Anisotropic Rabi model with a Kerr term: which of two sectors lies lower

A doublet (σz = ±1, σ₊ = σ₋† = |↑⟩⟨↓|) couples to an untruncated oscillator a. In units of a's quantum,
H = a†a + 1.5σz + 0.1a†²a² + 0.2(aσ₊ + a†σ₋) + (a†σ₊ + aσ₋).
E₁ is the lowest energy among the states that H connects to |0,↓⟩ (no quanta), and E₂ the same for |0,↑⟩. Enclose E₂ − E₁.

Bounds are rounded outwards (lower ones down, upper ones up), and pivots are rounded down. Gaps come from the printed numbers.

First sector. aσ₊ annihilates |0,↓⟩, and a†σ₊ and a†σ₋ alternately generate |0,↓⟩, |1,↑⟩, |2,↓⟩, |3,↑⟩, |4,↓⟩, …. In this chain d(n) = ⟨n|H|n⟩ and β(n) = ⟨n−1|H|n⟩², counting sites from 0.
|2j,↓⟩: d(2j) = 2j − 1.5 + 0.1(2j)(2j−1) = 0.4j² + 1.8j − 1.5, β(2j) = 0.04(2j).
|2j+1,↑⟩: d(2j+1) = (2j+1) + 1.5 + 0.1(2j+1)(2j) = 0.4j² + 2.2j + 2.5, β(2j+1) = 2j+1.
Thus d = −1.5, 2.5, 0.7, 5.1, 3.7, 8.5, 7.5, 12.7, … and β = 0, 1, 0.08, 3, 0.16, 5, 0.24, 7, ….

Second sector. aσ₋ annihilates |0,↑⟩, and a†σ₋ and a†σ₊ alternately generate |0,↑⟩, |1,↓⟩, |2,↑⟩, |3,↓⟩, |4,↑⟩, ….
|2j,↑⟩: d(2j) = 2j + 1.5 + 0.1(2j)(2j−1) = 0.4j² + 1.8j + 1.5, β(2j) = 2j.
|2j+1,↓⟩: d(2j+1) = (2j+1) − 1.5 + 0.1(2j+1)(2j) = 0.4j² + 2.2j − 0.5, β(2j+1) = 0.04(2j+1).
Thus d = 1.5, −0.5, 3.7, 2.1, 6.7, 5.5, 10.5, 9.7, … and β = 0, 0.04, 2, 0.12, 4, 0.2, 6, 0.28, ….

In the first sector, ψ = (50, −12, 2) has Σψ² = 2648 and Σdψ² = −3750 + 360 + 2.8 = −3387.2, and the links subtract 2(600√1 + 24√0.08) ≥ 1213.5, so ⟨H⟩ ≤ (−3387.2 − 1213.5)/2648 ≤ −1.737. For any weight q > 0, a link can lower the energy by at most qψ(n)² + (β/q)ψ(n−1)², by a completed square. So H ≥ diag R, with R(n) = d(n) − q(n) − β(n+1)/q(n+1) and q(0) = 0. In the second sector, q(2j) = 1.6(2j) and q(2j+1) = 0.8(2j+1) give
R(2j) = 0.4j² + 1.8j + 1.5 − 1.6(2j) − 0.05 = 0.4j² − 1.4j + 1.45,
R(2j+1) = 0.4j² + 2.2j − 0.5 − 0.8(2j+1) − 0.625 = 0.4j² + 0.6j − 1.925.
Beyond site 3, R(n) ≥ R(4) = 0.25 ≥ x = −0.952, so there the pivots of H − x, eliminated inwards by p(n) = d(n) − x − β(n+1)/p(n+1), are at least q(n). From q(4) = 6.4, rounding down:
p(3): 3.052 − 4/6.4 → 2.427
p(2): 4.652 − 0.12/2.427 → 4.602
p(1): 0.452 − 2/4.602 → 0.017
p(0): 2.452 − 0.04/0.017 → 0.099
All are positive, so E₂ ≥ −0.952 > −1.737 ≥ E₁.

Conversely, for E₂, ψ = (4, −50, 15, −2) has Σψ² = 2745 and Σdψ² = 24 − 1250 + 832.5 + 8.4 = −385.1, and the links subtract 2(200√0.04 + 750√2 + 30√0.12) ≥ 2222.1, so ⟨H⟩ ≤ (−385.1 − 2222.1)/2745 ≤ −0.949. For E₁, q(2j) = 0.8(2j) and q(2j+1) = 2(2j+1) give
R(2j) = 0.4j² + 1.8j − 1.5 − 0.8(2j) − 0.5 = 0.4j² + 0.2j − 2,
R(2j+1) = 0.4j² + 2.2j + 2.5 − 2(2j+1) − 0.05 = 0.4j² − 1.8j + 0.45.
Beyond site 3, R(n) ≥ R(5) = −1.55 ≥ x = −1.74, and from q(4) = 3.2:
p(3): 6.84 − 0.16/3.2 → 6.79
p(2): 2.44 − 3/6.79 → 1.998
p(1): 4.24 − 0.08/1.998 → 4.199
p(0): 0.24 − 1/4.199 → 0.001
Hence 0.785 ≤ E₂ − E₁ ≤ −0.949 + 1.74 = 0.791.

With more digits, and the two gaps' sum relative to the splitting of about 0.787:
last site kept | E₁ | E₂ | both gaps/splitting | decided | time
1 | [−1.7388, −1.7360] | [−1.15, −0.51] | 0.82 | yes | 5 ms
2 | [−1.73827, −1.73781] | [−0.9511, −0.9467] | 0.0062 | yes | 7 ms
3 | [−1.7382015, −1.7381980] | [−0.95097, −0.95009] | 0.0011 | yes | 6 ms
4 | [−1.73820027, −1.73820005] | [−0.9507958, −0.9507901] | 7.5e-6 | yes | 5 ms
So 0.7874042 ≤ E₂ − E₁ ≤ 0.7874102 from the last row, against 1 without the coupling. The last row's upper states have ⟨a†a⟩ ≈ 0.0560 and ⟨σz⟩ ≈ −0.893, against ⟨a†a⟩ ≈ 1.08 and ⟨σz⟩ ≈ −0.817 (uncertified).

With the couplings scaled by λ:
λ | E₂ − E₁
0.25 | [0.984, 0.985]
0.5 | [0.940, 0.941]
0.75 | [0.873, 0.874]
1 | [0.787, 0.788]
1.25 | [0.689, 0.690]
1.5 | [0.582, 0.583]
2 | [0.359, 0.360]